14 strictly correlated electrons in a dome-shaped cloud with a super-Gaussian core

In continuous three-dimensional space, 14 electrons have a density ρ that is the sum of a part ∝ exp(−r³), holding 3, and a part ∝ (1 − r²/16) for r < 4, holding 11. Pairs at distance d repel with w = 1/d. V is the least mean repulsion of any plan, a joint distribution of the 14 positions with density ρ.

Bounds on V are rounded outwards (lower ones down, upper ones up), and percentages come from the printed numbers unless stated otherwise. Each ⟨1/r⟩_k is rounded up.

A simple plan puts electron k in the k-th concentric shell of unit charge, in a random direction. By Newton's theorem it sees the inner ones as central charges, so V ≤ Σ(k − 1)⟨1/r⟩_k ≤ 1·1.24 + 2·0.963 + 3·0.779 + 4·0.633 + 5·0.532 + 6·0.468 + 7·0.423 + 8·0.389 + 9·0.362 + 10·0.338 + 11·0.317 + 12·0.296 + 13·0.272 ≤ 36.8.

Upper bounds. The mean number N(r) within r is 1, 2, … at r = 0.696, 0.932, 1.16, 1.43, 1.74, 2.02, 2.26, 2.47, 2.67, 2.87, 3.06, 3.27, 3.51. Cut ρ into 2800 thin shells of equal weight, deal them into 200 equally likely configurations, optimize each one's angles and rotate it at random. Placing electrons at N(r) = t, 1 + t, 2 + t, … for 0 < t < 1 gives V ≤ 31.9720, the zigzag t, 2 − t, 2 + t, 4 − t, 4 + t, … gives 31.9117, and annealing the deal gives 31.9001 (10 s).

Lower bounds. Suppose w ≥ g = u(r) + u(r′) + Σ_{l≤L} K_l(r, r′) P_l(cos θ) at all radii and mutual angles θ, where each kernel K_l is positive semidefinite. Summed over all pairs and self-pairs, its term is a sum of squared multipole moments, which average at least those of ρ (zero for l > 0). So V ≥ 13∫ρu + ½∬ρρK₀ − ½Σ∫ρK_l(r, r). A semidefinite program finds g in 20 radial splines, and interval arithmetic checks it everywhere, lowering it slightly where needed. Gaps to the best plan are relative to its repulsion:
L | unknowns | V ≥ | gap | time | g at r = r′ = 2.3
0 | 210 | 23.8258 | 25% | 4 s | 0.217
1 | 420 | 30.3858 | 4.7% | 5 s | 0.306 + 0.131 cos θ
2 | 630 | 31.4984 | 1.3% | 6 s | 0.334 + 0.172 cos θ + 0.055 P₂
3 | 840 | 31.8627 | 0.12% | 8 s | 0.352 + 0.207 cos θ + 0.095 P₂ + 0.031 P₃
4 | 1050 | 31.8784 | 0.068% | 8 s | 0.357 + 0.217 cos θ + 0.109 P₂ + 0.041 P₃ + 0.009 P₄
6 | 1470 | 31.8785 | 0.068% | 15 s | 0.357 + 0.217 cos θ + 0.108 P₂ + 0.041 P₃ + 0.008 P₄
Terms of g under 0.0005 in size are left out.

So 31.8785 ≤ V ≤ 31.9001. What follows is uncertified. In the best plan, multipole fluctuations account for 2% of the unrounded gap (l = 1), 3% (l = 2), 10% (l = 3) and 6% (l = 4). The rest is any other l, w − g on the plan's pairs, and discretization.

The bound's derivative approximates the Kantorovich potential v = δV/δρ; a trap −v would balance the repulsion. The last three columns are averages over the best plan, for an electron at r and for the count within r:
r | N(r) | ρ | v − v(3.8) | r² × outward force | distance to nearest neighbour | count's variance
0.39 | 0.20 | 0.78 | 3.96 | 0.14 | 1.3 | 0.2
0.57 | 0.59 | 0.70 | 3.76 | 0.39 | 1.3 | 0.2
0.94 | 2.04 | 0.41 | 3.26 | 1.28 | 1.3 | 0.5
1.3 | 3.55 | 0.17 | 2.73 | 2.46 | 1.4 | 0.6
1.7 | 4.86 | 0.089 | 2.16 | 3.98 | 1.6 | 0.9
2.1 | 6.32 | 0.074 | 1.64 | 5.52 | 1.9 | 0.8
2.4 | 7.66 | 0.066 | 1.28 | 6.64 | 2.0 | 0.6
2.7 | 9.15 | 0.056 | 0.950 | 7.59 | 2.2 | 1.3
3 | 10.69 | 0.045 | 0.655 | 8.44 | 2.4 | 0.9
3.3 | 12.14 | 0.033 | 0.389 | 9.14 | 2.6 | 0.7
3.6 | 13.30 | 0.019 | 0.149 | 9.73 | 2.7 | 0.4
3.8 | 13.81 | 0.010 | 0 | 10.08 | 2.8 | 0.2

How closely the rounded series for g follow w at r = r′ = 2.3:
θ | w | L = 1 | L = 2 | L = 4 | L = 6
15° | 1.665 | 0.433 | 0.550 | 0.704 | 0.702
30° | 0.840 | 0.419 | 0.517 | 0.627 | 0.626
45° | 0.568 | 0.399 | 0.469 | 0.527 | 0.527
60° | 0.435 | 0.372 | 0.413 | 0.431 | 0.432
75° | 0.357 | 0.340 | 0.357 | 0.357 | 0.357
90° | 0.307 | 0.306 | 0.307 | 0.306 | 0.306
105° | 0.274 | 0.272 | 0.268 | 0.273 | 0.273
120° | 0.251 | 0.241 | 0.241 | 0.250 | 0.251
150° | 0.225 | 0.193 | 0.219 | 0.224 | 0.223
180° | 0.217 | 0.175 | 0.217 | 0.217 | 0.215

Each program's dual is a relaxed pair distribution. In any plan 14 + 2⟨Σ_{i<j} P_l(cos θ)⟩ is a mean square, but these distributions need to keep it nonnegative only for l ≤ L:
l | L = 1 | L = 2 | L = 4 | L = 6 | plan
1 | 0.2 | 0.03 | 0.1 | 0.1 | 0.1
2 | −72 | 1.3 | 0.4 | 0.3 | 0.4
3 | 32 | −63 | 5 | 5 | 4
4 | 74 | 78 | 4 | 4 | 4
5 | −8 | 4 | 20 | 21 | 25
6 | −28 | 54 | 36 | 38 | 27